Weighted clusters for the transverse-field Ising ferromagnet on the J₁–J₂ triangular lattice, J = (−1, −0.4), h = 6

Spins 1/2 with Pauli matrices X, Y, Z sit on the infinite J₁–J₂ triangular lattice. Its 2D cell has one site (A), and A(1,0) is A shifted by (1,0) cells. Each cell's six bonds form two symmetry classes:
class 1, J₁ = −1: A–A(1,0), A–A(0,1), A–A(1,−1) (first neighbours, making a connected net)
class 2, J₂ = −0.4: A–A(1,1), A–A(2,−1), A–A(1,−2) (second neighbours, making separate nets)
H = Σ J ZᵢZⱼ − h Σ Xᵢ counts each bond once, with h = 6. Bound the ground-state energy per site, e.

Bounds are rounded outwards (lower ones down, upper ones up), and a tiny safety margin can shift even round values. Gaps and percentages come from the printed numbers.

Let z₁, z₂ be the means of ⟨ZZ⟩ over each class and x that of ⟨X⟩ over the sites. Then e = −3z₁ − 1.2 z₂ − 6x. A site's X term anticommutes with its half of its bonds, of norm 4.2. Their squares add, so e ≥ −√(6² + 4.2²) ≥ −7.3240.

Any state bounds e from above. These repeat a unit along the given cell vectors, perhaps with commuting or disjoint gates on top, so that interval arithmetic can evaluate them on the infinite lattice.
optimized unit | repeated by | e ≤
one unentangled spin | (1,0) (0,1) | −6.3428
one spin with 6 commuting gates exp(−iθSᶻSᶻ), one a bond, in local axes | (1,0) (0,1) | −6.3787
one 16-site cluster | (3,2) (2,−4) | −6.3668
one 16-site cluster joined by three 4-site gates | (3,2) (2,−4) | −6.3754

For Anderson's cluster bound, spread one cell's total couplings, −3 for z₁, −1.2 for z₂ and −6 for x, over the matching terms in a cluster, to make an operator W. Averaged over its symmetry copies, ⟨W⟩ = e in the ground state, so e ≥ λ for its lowest eigenvalue λ. The weights can be tuned, and other terms added with weights that cancel over equivalent places, since neither changes that average. These are six of 50 clusters tried with tuned weights, each the best trade-off of bound and simplicity in its size range, except IV, picked as a weaker contrast:
I, a class-1 triangle with two of its 18 neighbours: A, A(1,0), A(0,1), A(1,1), A(1,−1)
II, a square with three of its 23 neighbours: A, A(1,0), A(0,2), A(−1,2), A(0,1), A(1,−1), A(−1,3)
III, a square with five of its 23 neighbours: A, A(1,0), A(0,2), A(−1,2), A(0,1), A(1,1), A(−1,1), A(1,−1), A(−1,3)
IV, a class-1 triangle with six of its 18 neighbours: A, A(1,0), A(0,1), A(1,1), A(1,−1), A(−1,1), A(−1,−1), A(3,−1), A(−1,3)
V, a square with seven of its 23 neighbours: A, A(1,0), A(0,2), A(−1,2), A(0,1), A(1,1), A(−1,1), A(−1,0), A(2,0), A(1,2), A(−2,2)
VI, A with its twelve neighbours: A, A(1,0), A(−1,0), A(0,1), A(0,−1), A(1,−1), A(−1,1), A(1,1), A(−1,−1), A(2,−1), A(−2,1), A(1,−2), A(−1,2)

The table has certified lower bounds on e, with the number of free weights in brackets. The gap is from a row's best bound to the best trial state's energy, relative to that energy's magnitude, 6.3787.
cluster | sites | bonds by class | equal weights | tuned weights | added pair terms | added three-site terms | gap | seconds
I | 5 | 7+2 | −6.7040 | −6.6808 (5) | −6.6807 (11) | −6.6807 (29) | 4.7% | 0.1
II | 7 | 10+4 | −6.6377 | −6.5637 (5) | −6.5631 (11) | −6.5631 (32) | 2.9% | 0.4
III | 9 | 16+8 | −6.5856 | −6.4973 (9) | −6.4964 (27) | −6.4963 (125) | 1.8% | 2
IV | 9 | 9+6 | −6.9386 | −6.5241 (4) | −6.5099 (11) | −6.5094 (34) | 2.0% | 0.9
V | 11 | 20+12 | −6.5652 | −6.4589 (11) | −6.4566 (39) | −6.4565 (239) | 1.2% | 47
VI | 13 | 24+18 | −6.5462 | −6.4366 (6) | −6.4340 (17) | not run | 0.87% | 7
On VI, tuned weights close 65% of the gap from −6.5462 and added pair terms 1.6%.

Number the sites of V from 1 to 11. Each row's terms share its weight evenly.
for | terms | equal weight | mean in a ground state of that W | tuned weight
z₁ | 1–2, 3–4 | −0.3 | 0.437 | 0
z₁ | 1–5, 2–5, 3–5, 4–5 | −0.6 | 0.503 | −1.9
z₁ | 1–7, 2–6, 3–6, 4–7 | −0.6 | 0.461 | −0.1
z₁ | 1–8, 2–9, 3–10, 4–11 | −0.6 | 0.355 | 0
z₁ | 5–6, 5–7 | −0.3 | 0.525 | −0.9
z₁ | 6–9, 6–10, 7–8, 7–11 | −0.6 | 0.370 | −0.1
z₂ | 1–4, 2–3 | −0.2 | 0.423 | 0
z₂ | 1–6, 2–7, 3–7, 4–6 | −0.4 | 0.437 | 0
z₂ | 5–8, 5–9, 5–10, 5–11 | −0.4 | 0.376 | −1.2
z₂ | 8–11, 9–10 | −0.2 | 0.278 | 0
x | 1, 2, 3, 4 | −24/11 | 0.778 | −1.3
x | 5 | −6/11 | 0.664 | −3.3
x | 6, 7 | −12/11 | 0.748 | −0.7
x | 8, 9, 10, 11 | −24/11 | 0.880 | −0.7
Equal weights let x be 0.664 on site 5 but 0.880 on the equivalent site 8. Tuning gives these two terms the weights −3.3 and −0.18, and both means become 0.799 in a mixture of the tuned W's lowest states. With these rounded weights, interval Cholesky factorization proves W ≥ −6.4605, so e ≥ −6.4605. The table's −6.4589 comes from a separate certificate, with the weights tuned to seven decimals.

That optimum still tells apart operators that the lattice makes equivalent. Added terms equalize the set below, the best of up to four tried, using five of the 28 further free weights.
added terms | mean beforehand | weight
Y₁Y₂, Y₃Y₄ | −0.072 | 0.04
Y₁Y₅, Y₄Y₅, Y₂Y₅, Y₃Y₅ | −0.076 | −0.26
Y₂Y₆, Y₃Y₆, Y₁Y₇, Y₄Y₇ | −0.072 | 0.19
Y₂Y₉, Y₃Y₁₀, Y₁Y₈, Y₄Y₁₁ | −0.071 | 0.22
Y₅Y₆, Y₅Y₇ | −0.077 | −0.25
Y₆Y₉, Y₆Y₁₀, Y₇Y₈, Y₇Y₁₁ | −0.072 | 0.06
The 14 earlier weights are now 0.06, −2.3, 0.25, 0.33, −1.36, 0.02, 0.02, 0.03, −1.27, 0.02, −0.92, −3.95, −0.68, −0.45. With this rounding, W ≥ −6.4577, so e ≥ −6.4577, a gain of 0.0028. The table's −6.4566 comes from a separate certificate, with all 39 free weights tuned to seven decimals.

The best lower bound is the table's entry for VI with added pair terms, whose certificate isn't printed. So −6.4340 ≤ e ≤ −6.3787, which is 0.0359 to 0.0912 below the unentangled state's −6.3428. Quantum Monte Carlo on 900 sites at temperature 1/10 gives an uncertified −6.3822 ± 0.0022, 94% of the way from the lower bound to the upper.
uncertified mean | optimum of cluster VI | best trial state | difference × coefficient in e
z₁ | 0.4038 | 0.4642 | −0.1812
z₂ | 0.3869 | 0.4498 | −0.0755
x | 0.7931 | 0.7411 | 0.3120
The last column adds up to 0.0553, which is cluster VI's gap.

Retuning cluster V, without added terms, at other values of h gives these bounds, beside its uncertified means:
h | e ≥ | z₁ | z₂ | x
0 | −4.2001 | 1.00 | 1.00 | 0.00
2 | −4.4388 | 0.94 | 0.94 | 0.24
4 | −5.1660 | 0.76 | 0.76 | 0.49
8 | −8.2314 | 0.17 | 0.16 | 0.94
10 | −10.1525 | 0.10 | 0.09 | 0.97
14 | −14.0912 | 0.06 | 0.04 | 0.99
Used as a trial state at another h, the original ground state has energy e + (−x)(h − 6), which can't be below that row's bound. Since e ≤ −6.3787, h = 8 gives x ≤ (−8.2314 + 6.3787)/(−2) ≤ 0.927 and h = 4 gives x ≥ (−5.1660 + 6.3787)/2 ≥ 0.606.